A moment bootstrap for the attractive Hubbard model on the zigzag ladder at n = 7/8

Spin-½ electrons move on an infinite one-dimensional lattice. The bonds are of two types:
  α (first neighbours): j–(j+1)
  β (second neighbours): j–(j+2)
Each site has four bonds.

  H = −Σ_bonds t T_ij + Σ_sites U d_i,

with T_ij = Σ_σ (c†_iσ c_jσ + h.c.), n_i = n_i↑ + n_i↓ and d_i = n_i↑ n_i↓. Here t = 1 and U = −4. There are n = 7/8 electrons per site, and e is the ground-state energy per site. Which families of operators raise the lower bound on e most?

Bounds on e are rounded outwards (lower ones down, upper ones up). Gaps and percentages come from the rounded bounds.

For any operators O_a, the matrix ⟨O_a† O_b⟩ is positive semidefinite. The expectation values (moments) of a ground state averaged over the symmetries of H obey this. So the least energy of all symmetric moments that do, and that have the given density, is a lower bound, which a sum of squares certifies. The equation of motion
  [c_2↑, H] = −[c_0↑ + c_1↑ + c_3↑ + c_4↑] − 4 n_2↓ c_2↑
suggests which O to try.

Positive density matrices on single bonds, kept throughout, give e ≥ −4.4828. At that optimum the amplitudes g = ⟨c†_i↑ c_j↑⟩ around a site have Σg² = 4 × 0.42444² ≈ 0.721, above Pauli's limit ⟨n↑⟩(1 − ⟨n↑⟩) = 0.438 × 0.562 ≈ 0.246. Operators are taken from windows: those of radius 0 to 2, counted in bonds, around the sites 0 1 2 3 hold 4, 8 and 12 sites. Taking as O every c_i and c†_i in the largest window gives −3.3126. That optimum has Σg² = 4 × 0.2085² ≈ 0.174. The site is empty, spin up, spin down or doubly occupied with probabilities 0.536, 0.0265, 0.0265 and 0.411, for which Cauchy–Schwarz allows 0.0265(√0.536 + √0.411)² ≈ 0.050, so no state has these moments. Adding b_iσ = (2n_i,−σ − 1)c_iσ gives −2.8007. With windows of radius 0, 1 and 2 this bound is −3.1343, −2.8198 and −2.8007.

Upper bounds come from trial states. Uncorrelated sites, filled at random so as to minimize just the on-site terms, have energy −1.75. A BCS state (on-site pair amplitudes up to 0.34) gives e ≤ −2.5737. Matrix-product states of bond dimension 16, 40 and 100 give e ≤ −2.6006, −2.6346 and −2.6405. A gap is the distance from a lower bound to −2.6405, relative to the energy −1.75 + 2.6405 = 0.8905 gained over the uncorrelated sites.

Each round now tries every remaining family and keeps the best. One-site operators fill the window of radius 1, and the others that of radius 0, which has 5 bonds. Here a pair i, j is a bond; l is two bonds from i; ñ_i = n_i − 1; S is the spin. Adjoints and all spin components are included. The 3-site ρ is the density matrix of the sites 0 1 2, 0 1 3 and 0 2 4. A ground state also has ⟨[H, O]⟩ = 0, which is tried for number-conserving O of low degree whose equation needs no new moments. Each entry is the rise of the rounded lower bound, in percent of the distance 0.1602 from −2.8007 to the upper bound, and 0 stands for anything under 0.05.
family | new moments at first | round 1 | round 2 | round 3 | round 4 | round 5 | round 6
{n_i, n_i², S_i, c†_i c_j} | 55 | 0.6 | 0.2 | 0 | 0 | 0 | 0
{c_i c_i, c_i c_j} | 23 | 0 | 0 | 0 | 0 | 0 | 0
ñ_i c_j | 56 | 19.2 | kept | kept | kept | kept | kept
S_i c_j | 61 | 14.1 | 8.3 | 7.4 | kept | kept | kept
c†_i c_j c_j | 60 | 5.2 | 11.4 | kept | kept | kept | kept
S_i S_j | 7 | 0 | 0 | 0 | 0 | 0 | 0
ñ_i b_j | 56 | 10.4 | 10.1 | 5.8 | 2.6 | 2.1 | kept
c†_i c_l | 3 | 0 | 0 | 0 | 0 | 0 | 0
ñ_i c_l | 22 | 0.7 | 3.9 | 1.2 | 2.2 | 1.9 | 2.1
S_i c_l | 22 | 0.8 | 0.8 | 0.5 | 3.5 | kept | kept
3-site ρ | 162 | 7.6 | 3.6 | 1.4 | 1.4 | 0.7 | 1.0
⟨[H, O]⟩ = 0 | 0 | no equations | no equations | no equations | 1.6 | 1.7 | 1.1
Once ñ_i c_j is in, the gain from c†_i c_j c_j grows from 5.2% to 11.4%. Once ñ_i c_j is in, the gain from ñ_i c_l grows from 0.7% to 3.9%.

In the ladder each row adds to those above it. The last columns are some uncertified means at one optimum. Sums and limits use their unrounded values.
added | moments | largest matrix | seconds for this solve alone | lower bound | gap | d_i | T_ij on α | T_ij on β | S_i·S_j on α | S_i·S_j on β | Σg² | its Cauchy–Schwarz limit
bonds only | 18 | 4 | <0.1 | −4.4828 | 207% | 0.272 | 1.698 | 1.698 | −0.249 | −0.249 | 0.721 | 0.220
c_i | 27 | 12 | <0.1 | −3.3126 | 75% | 0.411 | 0.834 | 0.834 | −0.040 | −0.040 | 0.174 | 0.050
b_i | 45 | 24 | <0.1 | −2.8007 | 18% | 0.332 | 0.738 | 0.735 | −0.041 | −0.066 | 0.136 | 0.165
ñ_i c_j | 101 | 34 | <0.1 | −2.7699 | 15% | 0.325 | 0.702 | 0.767 | −0.057 | −0.068 | 0.135 | 0.173
c†_i c_j c_j | 165 | 44 | 0.1 | −2.7516 | 12% | 0.322 | 0.691 | 0.773 | −0.053 | −0.066 | 0.134 | 0.177
S_i c_j | 237 | 54 | 0.1 | −2.7397 | 11% | 0.320 | 0.684 | 0.775 | −0.036 | −0.043 | 0.134 | 0.178
S_i c_l | 254 | 56 | 0.2 | −2.7341 | 11% | 0.320 | 0.681 | 0.774 | −0.037 | −0.044 | 0.133 | 0.179
ñ_i b_j | 337 | 66 | 0.2 | −2.7308 | 10% | 0.318 | 0.688 | 0.770 | −0.037 | −0.042 | 0.133 | 0.180
ñ_i c_l | 353 | 68 | 0.3 | −2.7274 | 9.8% | 0.318 | 0.683 | 0.773 | −0.037 | −0.043 | 0.133 | 0.181
all the others at once | 449 | 68 | 0.6 | −2.7244 | 9.4% | 0.315 | 0.687 | 0.776 | −0.038 | −0.044 | 0.134 | 0.183
A spin with four neighbours has Σ_j S_i·S_j ≥ −1.5. In the row 'c_i', a site holds a spin with probability 0.053, which allows −0.080, yet the sum is −0.159. The later rows respect this to 0.01.

From the bound −2.7274 after round 6, leaving out c_i costs 0.2752; b_i costs 0.1799; ñ_i c_j costs 0.0187; S_i c_j costs 0.0098; c†_i c_j c_j costs 0.0096; S_i c_l costs 0.0045; ñ_i b_j costs 0.0037; ñ_i c_l costs 0.0034.

The gap 0.0839 of the best bound splits among the terms of H by the difference of their uncertified means:
term | coefficient per site | mean in the bound | in the best trial state | part of the gap
d_i | −4 | 0.315 | 0.313 | 0.008
T_ij on α bonds | −1 | 0.687 | 0.712 | −0.025
T_ij on β bonds | −1 | 0.776 | 0.675 | 0.101

Result: −2.7244 ≤ e ≤ −2.6405, a gap of 9.4%. The best mean-field energy found, −2.5737, is too high by 0.0668 to 0.1507.